Eight spin-polarized electrons on Haldane's sphere at 2l = 25 with V₁, V₃ and V₅ repulsion

N = 8 spin-polarized electrons share the 26 orbitals of one Landau level on a sphere, a finite shell with l = 25/2. That is one flux quantum below the value 2l = (7/2) N − 2 of Jain's ν = 2/7 state. With n_m the number of pairs of angular momentum 2l − m (m odd), and Haldane's pseudopotentials V_m as coefficients,
H = n₁ + n₃ + n₅.
Bound the ground-state energy E.

Bounds are rounded outwards (lower ones down, upper ones up), and the certificate's constant down. Gaps come from the printed numbers.

The 13 numbers n_m ≥ 0 sum to 28. Spread evenly over the pair states they give 11.63, the mean energy of all 1,562,275 states. The occupations 11000000000000011111100000 of the L_z orbitals give E ≤ 7.88. An unrestricted determinant (0.1 s) gives E ≤ 7.13. The best vector in 33,885 occupation states (2 s) gives E ≤ 6.33. Gaps to the best upper bound are given as shares of the 5.30 gained below that mean.

Minimizing ⟨H⟩ over mean n_m, under conditions that every state obeys, bounds E from below. The rank-k density multipole has the square G_k = 8 + 2 Σ R_k(m) n_m ≥ 0, where the 6j symbol in R_k(m) = 26(−1)^m{25/2 25/2 25−m; 25/2 25/2 k} makes it a polynomial in x = (25 − m)(26 − m)/337.5 − 1: R₁ = x, R₂ = (675 x² + 2 x − 225)/448.
The G_k with k ≤ 1 leave the bound at the trivial 0.
With G₁ and G₂ alone, the minimum 1.74 has n₁ = 75/43, n₇ ≈ 20.62 and n₂₅ = 107/19, where R₂ ≈ 0.413, −0.502, 1.000 and G₁ = G₂ = 0. Dually, with rounded multipliers, every V_m ≥ 0.2354 + 0.7238 R₁ + 0.4884 R₂, and Σ R_k n_m ≥ −4, so E ≥ 28·0.2354 − 4·1.2122 ≥ 1.74.
With G₁, …, G₃ alone, the minimum 2.11 has n₁ ≈ 2.12, n₇ ≈ 19.43, n₁₉ ≈ 2.60 and n₂₁ ≈ 3.86, where R₃ ≈ 0.025, −0.028, −0.360, −0.668 and G₁ = G₂ = G₃ = 0. Dually, again with rounded multipliers, every V_m ≥ 0.2711 + 0.6408 R₁ + 0.5473 R₂ + 0.1812 R₃, so E ≥ 28·0.2711 − 4·1.3693 ≥ 2.11.
With G₁, …, G₆ alone, the minimum 2.15 has n₁ ≈ 2.16, n₇ ≈ 19.16, n₁₅ ≈ 1.09, n₁₇ ≈ 1.86 and n₂₅ ≈ 3.74, where R₆ ≈ −0.461, −0.315, −0.018, −0.367, 1.000 and G₁ = G₂ = G₃ = G₆ = 0.
With G₁, …, G₈ alone, the minimum 2.22 has n₁ ≈ 2.22, n₇ ≈ 18.43, n₁₁ ≈ 1.89, n₁₃ ≈ 0.0584, n₂₁ ≈ 1.99 and n₂₃ ≈ 3.42, where R₇ ≈ −0.392, −0.094, 0.114, −0.276, 0.127, −0.542 and G₁ = G₂ = G₃ = G₆ = G₇ = 0.
Each row gives the bound, and the multipole that its minimum violates most, both from unrounded n_m.
conditions | E ≥ | gap | worst multipole | time
G_k, k ≤ 1 | 0.00 | 119% | G₂ = −18 | <1 ms
G_k, k ≤ 2 | 1.74 | 87% | G₁₇ = −14 | <1 ms
G_k, k ≤ 3 | 2.11 | 80% | G₆ = −7.6 | <1 ms
G_k, k ≤ 4 | 2.11 | 80% | G₆ = −7.6 | 1 ms
G_k, k ≤ 5 | 2.11 | 80% | G₆ = −7.6 | 2 ms
G_k, k ≤ 6 | 2.15 | 79% | G₁₇ = −10 | 2 ms
G_k, k ≤ 8 | 2.22 | 78% | G₁₆ = −5.0 | 3 ms
G_k, k ≤ 10 | 2.22 | 78% | G₁₆ = −5.0 | 4 ms
G_k, k ≤ 12 | 2.22 | 78% | G₁₆ = −5.0 | 6 ms
G_k, k ≤ 16 | 2.25 | 77% | G₁₇ = −3.8 | 10 ms
G_k, k ≤ 20 | 2.53 | 72% | all ≥ 0 | 10 ms

A rounded certificate for the full linear program subtracts
0.3434 G₁ + 0.1958 G₂ + 0.0193 G₅ + 0.0067 G₆ + 0.015 G₁₁ + 0.0946 G₁₆ + 0.1212 G₁₇ + 0.0373 G₁₈
from H, leaving the constant −6.6664 and pair energies ≥ 0.3286. So E ≥ 28·0.3286 − 6.6664 ≥ 2.53. The best trial state's excess of 3.80 over that sits, by unrounded values, in n₅ (24%), G₁₇ (18%), n₃ (14%), G₁₆ (13%), n₁₃ (9%) and G₂ (9%), with the other 13% in smaller terms.

For cubic O, O†O + OO† has no three-body part, so it constrains the n_m too. Its positivity for O = a†a†a† (T1: 33 blocks up to 4×4, 60 ms) leaves the bound as it is. Adding O = a†a†a (T2: 37 blocks up to 13×13, 0.2 s) gives 4.66 (gap 32%). In all, 4.66 ≤ E ≤ 6.33, with the lower bound from the run with T2, whose own certificate isn't printed.

The mean n_m for m ≤ 19 at each optimum, and the structure factor from all the unrounded n_m (uncertified):
m | x | spread evenly | linear program | + T1, T2 | best trial
1 | 0.78 | 4.22 | 2.54 | 4.25 | 3.60
3 | 0.50 | 3.88 | 0 | 0.42 | 1.38
5 | 0.24 | 3.53 | 0 | 0.00 | 1.34
7 | 0.01 | 3.19 | 15.73 | 7.98 | 5.29
9 | −0.19 | 2.84 | 3.38 | 2.49 | 3.88
11 | −0.38 | 2.50 | 0.49 | 5.36 | 4.75
13 | −0.54 | 2.15 | 0 | 2.84 | 2.73
15 | −0.67 | 1.81 | 1.05 | 2.38 | 2.22
17 | −0.79 | 1.46 | 0 | 1.47 | 1.45
19 | −0.88 | 1.12 | 0.96 | 0.21 | 0.79
G_k/8 for k = 1, …, 12, linear program: 0, 0, 0.29, 3.25, 0, 0, 0.05, 2.41, 0.80, 0.55, 0, 1.52.
+ T1, T2: 0.02, 0.14, 1.98, 1.00, 0.31, 0.27, 0.48, 1.06, 1.04, 0.65, 0.46, 0.93.
Best trial: 0.00, 0.21, 1.73, 0.89, 0.44, 0.51, 0.75, 0.88, 0.86, 0.79, 0.68, 0.89.

With the same H and other fluxes:
2l | E ≥ | E ≤
23 | 5.67 | 7.40
24 | 5.11 | 6.88
25 | 4.66 | 6.33
26 | 4.23 | 5.89
The cusp E(24) + E(26) − 2E(25) lies between −3.32 and 3.45, which leaves its sign open.